Density-matrix bounds for TeF⁻ as the orbital space grows

The bond length is set to 2.02 Å. H(M) is the Coulomb Hamiltonian of 10 electrons in the 5 highest filled orbitals of restricted Hartree–Fock/def2-SVP (core potential on Te) and the first M − 5 of their MP2 natural virtual orbitals, with 12 inner orbitals (7 a₁, 1 a₂, 2 b₁, 2 b₂) kept full. This finite model is defined by its integrals in double precision, and its lower bounds say nothing about the continuum.

Orbitals (C2v labels; main atomic weights; outer means beyond the valence shells):
1 (b₁), 2 (b₂): F 2pπ
3 (a₁): mixed σ; F 2p 62%, Te 5s 20%
4 (b₁), 5 (b₂): Te 5pπ
6 (a₁): σ*; Te 5p 66%, F 2p 12%, non-valence 16%
7 (b₁), 8 (b₂): outer F pπ
9 (a₁), 10 (a₂): outer Te dδ
11 (a₁): outer σ

E(M) is its lowest singlet eigenvalue, in millihartree (mEh) from the Hartree–Fock determinant Φ, at −366.3705 hartree. How tight are the lower bounds at M = 6, 8, 10 and 11, and does a bound for one space hold in the next?

Energy bounds are rounded outwards (lower ones down, upper ones up), and the tabulated MP2, CCSD and CCSD(T) energies towards E. The gaps and percentages that follow come from the printed numbers, and are rounded up where marked ≤.

⟨H⟩ is linear in the one- and two-electron density matrices (the moments), so its minimum under conditions that every state obeys is a lower bound, here certified in interval arithmetic. The minimizing moments are called the optimum. With annihilators a, occupations n = a†a and their total N, ⟨B†B⟩ ≥ 0 for any linear combination B of monomials aa (D), a†a† (Q) or a†a (G). For aaa (T1) or a†aa (T2), the three-electron terms cancel in ⟨B†B + BB†⟩ ≥ 0. The moments are spin-invariant, and obey the sum rules ⟨X(N − 10)⟩ = ⟨XS_z⟩ = 0 for X = 1 or a†a.

The MP2 occupations of orbitals 6 to 11 are 0.028, 0.016, 0.016, 0.011, 0.011, 0.0065. Full CI gives the trial states Ψ, which are numerically exact.
M | determinants | totally symmetric singlet functions | distinct moments | E ≤
6 | C(6,5)² = 36 | 9 | 120 | −15.2082
8 | C(8,5)² = 3,136 | 326 | 337 | −72.8118
10 | C(10,5)² = 63,504 | 4,956 | 722 | −93.929
11 | C(11,5)² = 213,444 | 15,436 | 1,039 | −107.84

Lower bounds, each with its gap over the correlation energy −E(M) and its seconds (– was not run):
M | DQ | DQG | DQG+T1 | DQG+T1+T2
6 | −15.2083 (≤ 0.00066%, 0.03) | −15.2083 (≤ 0.00066%, 0.06) | −15.2083 (≤ 0.00066%, 0.1) | −15.2083 (≤ 0.00066%, 0.4)
8 | −416 (471%, 0.2) | −75.85 (4.2%, 0.3) | −74.707 (2.6%, 0.5) | −72.9446 (0.18%, 2.7)
10 | −869 (825%, 0.7) | −105.16 (12%, 1.1) | −98.67 (5.0%, 2.3) | −94.223 (0.31%, 16)
11 | −1282 (1089%, 1.1) | −124.74 (16%, 1.8) | −116.85 (8.4%, 4.2) | –
At M = 6 there are only two holes, for which Q is exact.

At M = 8 (moments are uncertified), the DQG optimum violates T1, for example on orbitals 1 [F 2pπ], 4 [Te 5pπ] and 7 [outer F pπ]. For B = a₇↑a₄↑a₁↑ (braces are anticommutators), {B†, B} = n₁↑n₄↑n₇↑ + (1−n₁↑)(1−n₄↑)(1−n₇↑) = 1 − n₁↑ − n₄↑ − n₇↑ + n₁↑n₄↑ + n₁↑n₇↑ + n₄↑n₇↑ has the mean 0.00017 in Ψ, but −0.00014 in that optimum. Alone, this inequality gives E ≥ −75.83, closing 0.7% of the gap.

At M = 8, the DQG optimum violates T2, for example on orbitals 2 [F 2pπ], 5 [Te 5pπ] and 7, 8 [outer F pπ]. Take B₁ = a†₇↑a₈↑a₅↑ and B₂ = a†₇↑a₈↑a₂↑.
rounded mean of | Ψ | DQG
{B₁†, B₁} = n₅↑(1−n₇↑)n₈↑ + (1−n₅↑)n₇↑(1−n₈↑) = n₇↑ − n₅↑n₇↑ + n₅↑n₈↑ − n₇↑n₈↑ | 0.00573 | 0.00484
{B₂†, B₂} = n₂↑(1−n₇↑)n₈↑ + (1−n₂↑)n₇↑(1−n₈↑) | 0.00111 | 0.00028
{B₁†, B₂} = [(1−n₇↑)n₈↑ − n₇↑(1−n₈↑)]a†₅↑a₂↑ = −(n₇↑ − n₈↑)a†₅↑a₂↑ | 0.00187 | 0.00187
In the last column the cross term's size exceeds the Cauchy–Schwarz limit √(0.00484×0.00028) = 0.00116. For B = B₁ − 2B₂, ⟨B†B + BB†⟩ = 0.00484 + 4×0.00028 − 4×0.00187 = −0.00152, against 0.00269 in Ψ. Alone, this 2×2 block gives E ≥ −75.81, closing 1.3% of the gap.

At M = 10, the DQG optimum violates T2, for example on orbitals 1 [F 2pπ], 3 [mixed σ], 4 [Te 5pπ], 6 [σ*] and 7 [outer F pπ]. Take B₁ = a†₃↑a₄↑a₁↑ and B₂ = a†₆↑a₇↑a₁↑.
rounded mean of | Ψ | DQG
{B₁†, B₁} = n₁↑(1−n₃↑)n₄↑ + (1−n₁↑)n₃↑(1−n₄↑) = n₃↑ − n₁↑n₃↑ + n₁↑n₄↑ − n₃↑n₄↑ | 0.0118 | 0.0147
{B₂†, B₂} = n₁↑(1−n₆↑)n₇↑ + (1−n₁↑)n₆↑(1−n₇↑) | 0.0011 | −0.0005
{B₁†, B₂} = [n₁↑ + (1−n₁↑)]a†₄↑a†₆↑a₇↑a₃↑ = a†₄↑a†₆↑a₇↑a₃↑ | −0.0026 | −0.0044
The last column's −0.0005 for B₂ is already impossible, and the cross term makes it worse. For B = B₁ + 3B₂, ⟨B†B + BB†⟩ = 0.0147 − 9×0.0005 − 6×0.0044 = −0.0162, against 0.0061 in Ψ. Alone, this 2×2 block gives E ≥ −105.05, closing 1.0% of the gap.

At M = 11, the DQG optimum violates T1, for example on orbitals 3 [mixed σ], 6 [σ*] and 11 [outer σ]. For B = a₁₁↑a₆↑a₃↑, {B†, B} = n₃↑n₆↑n₁₁↑ + (1−n₃↑)(1−n₆↑)(1−n₁₁↑) = 1 − n₃↑ − n₆↑ − n₁₁↑ + n₃↑n₆↑ + n₃↑n₁₁↑ + n₆↑n₁₁↑ has the rounded mean 0.000 in Ψ, but −0.004 in that optimum. Alone, this inequality gives E ≥ −124.21, closing 3.1% of the gap.

The best bounds enclose the fall in E at each step. The last two columns name the first trial state that lies below the smaller space's lower bound.
step | at least | at most | undercuts DQG | undercuts DQ
6 → 8 | −15.2083 − (−72.8118) = 57.6035 | −15.2082 − (−72.9446) = 57.7364 | M = 8 | M = 8
8 → 10 | −72.9446 − (−93.929) = 20.9844 | −72.8118 − (−94.223) = 21.4112 | M = 10 | none here
10 → 11 | −94.223 − (−107.84) = 13.617 | −93.929 − (−116.85) = 22.921 | M = 11 | none here
So a bound does not carry over: the best one for M = 6, 8 or 10 is provably false in the next space.

Floating-point approximations, and the side of E(M) on which the bounds put them:
M | MP2 | CCSD | CCSD(T)
6 | −10.7 above | −15.2082 undecided | −15.2082 undecided
8 | −71.32 above | −71.87 above | −72.682 above
10 | −88.5 above | −92.93 above | −93.762 above
11 | −99.4 above | −106.75 above | −107.57 above
With all 23 virtual orbitals, MP2 gives −182.6.